Sums of squares for the XYZ chain

Each site n ∈ ℤ has a spin ½, with Pauli matrices Xₙ, Yₙ, Zₙ, and

H = Σₙ [XₙXₙ₊₁ + 0.5 YₙYₙ₊₁ − 1.5 ZₙZₙ₊₁].

Bound the ground-state energy per site, e, by writing H as a constant plus squares.

Bounds are rounded outwards (lower ones down, upper ones up), but values after ≈ are rounded to the nearest. Gaps come from the printed numbers.

Term by term, e ≥ −3. Anticommuting terms do better: (X₁X₂ − 1.5Z₂Z₃)² = 3.25, which leaves 0.5Y₁Y₂, so e ≥ −√3.25 − 0.5 ≥ −2.303.

A square A†A has a nonnegative mean, and a Pauli string's lies in [−1, 1]. Write ≃ for equality once summed over translates.
A = 7 − 6Z₁Z₂ + 6X₂X₃ + 3Y₂Y₃ has A†A = 130 − 84Z₁Z₂ + 84X₂X₃ + 42Y₂Y₃ − 36Z₂Z₃ ≃ 130 + 84X₁X₂ + 42Y₁Y₂ − 120Z₁Z₂.
The summand of H is then ≃ (1/84) A†A − 65/42 − (1/14) Z₁Z₂, so e ≥ −65/42 − 1/14 = −34/21 ≈ −1.6190.

A better choice:
B = 10 + 7X₁X₂ + 3Y₁Y₂ − 9Z₂Z₃ has B†B = 239 + 140X₁X₂ + 60Y₁Y₂ − 42Z₁Z₂ − 180Z₂Z₃ ≃ 239 + 140X₁X₂ + 60Y₁Y₂ − 222Z₁Z₂.
C = 1 + X₁X₂ + Y₁Y₂ − Z₁Z₂ has C†C = 4 + 4X₁X₂ + 4Y₁Y₂ − 4Z₁Z₂.
The summand of H is then ≃ (1/162) B†B + (7/216) C†C − 130/81 + (1/162) X₁X₂, so e ≥ −130/81 − 1/162 = −29/18 ≈ −1.6111.

Matrix-product states of bond dimension χ give e ≤ −1.5472 (χ = 2) and −1.5478 (χ = 4 to 32). From its unrounded means, the best has ⟨B†B⟩ = 9.02 and ⟨C†C⟩ = 0.083. With their weights these contribute 0.0557 + 0.0027 = 0.0584 to its excess of about 0.0633 over −29/18, and the leftover strings the rest. The best product state found has −1.5000, which puts the correlation energy at about 0.0478. Gaps to −1.5478 below are fractions of that.

A semidefinite program finds the best squares built from all strings, of limited length, in a window of sites, with leftover terms of H bounded by their size:

most factors | most sites spanned | window | strings | e ≥ | gap | time
1 | 1 | 4 | 13 | −3 | 30× | 0.01 s
1 | 1 | 12 | 37 | −3 | 30× | 0.01 s
2 | 2 | 4 | 40 | −1.601 | 111% | 0.01 s
2 | 2 | 10 | 112 | −1.569 | 44% | 0.04 s
2 | 3 | 6 | 100 | −1.566 | 38% | 0.03 s
3 | 3 | 4 | 112 | −1.601 | 111% | 0.03 s
3 | 3 | 6 | 208 | −1.559 | 23% | 0.1 s
2 | 3 | 10 | 184 | −1.560 | 26% | 0.1 s
3 | 3 | 8 | 304 | −1.55071 | 6.1% | 0.6 s
3 | 3 | 12 | 496 | −1.5491 | 2.7% | 4 s
3 | 4 | 6 | 397 | −1.559 | 23% | 0.4 s
4 | 4 | 6 | 640 | −1.559 | 23% | 2 s

So −1.5491 ≤ e ≤ −1.5478. The lower bound comes from the row (3, 3, 12), by a separate certificate that is not printed.

uncertified mean | best row's optimum | trial state
XₙXₙ₊₁ | −0.212 | −0.201
YₙYₙ₊₁ | 0.187 | 0.179
ZₙZₙ₊₁ | 0.954 | 0.958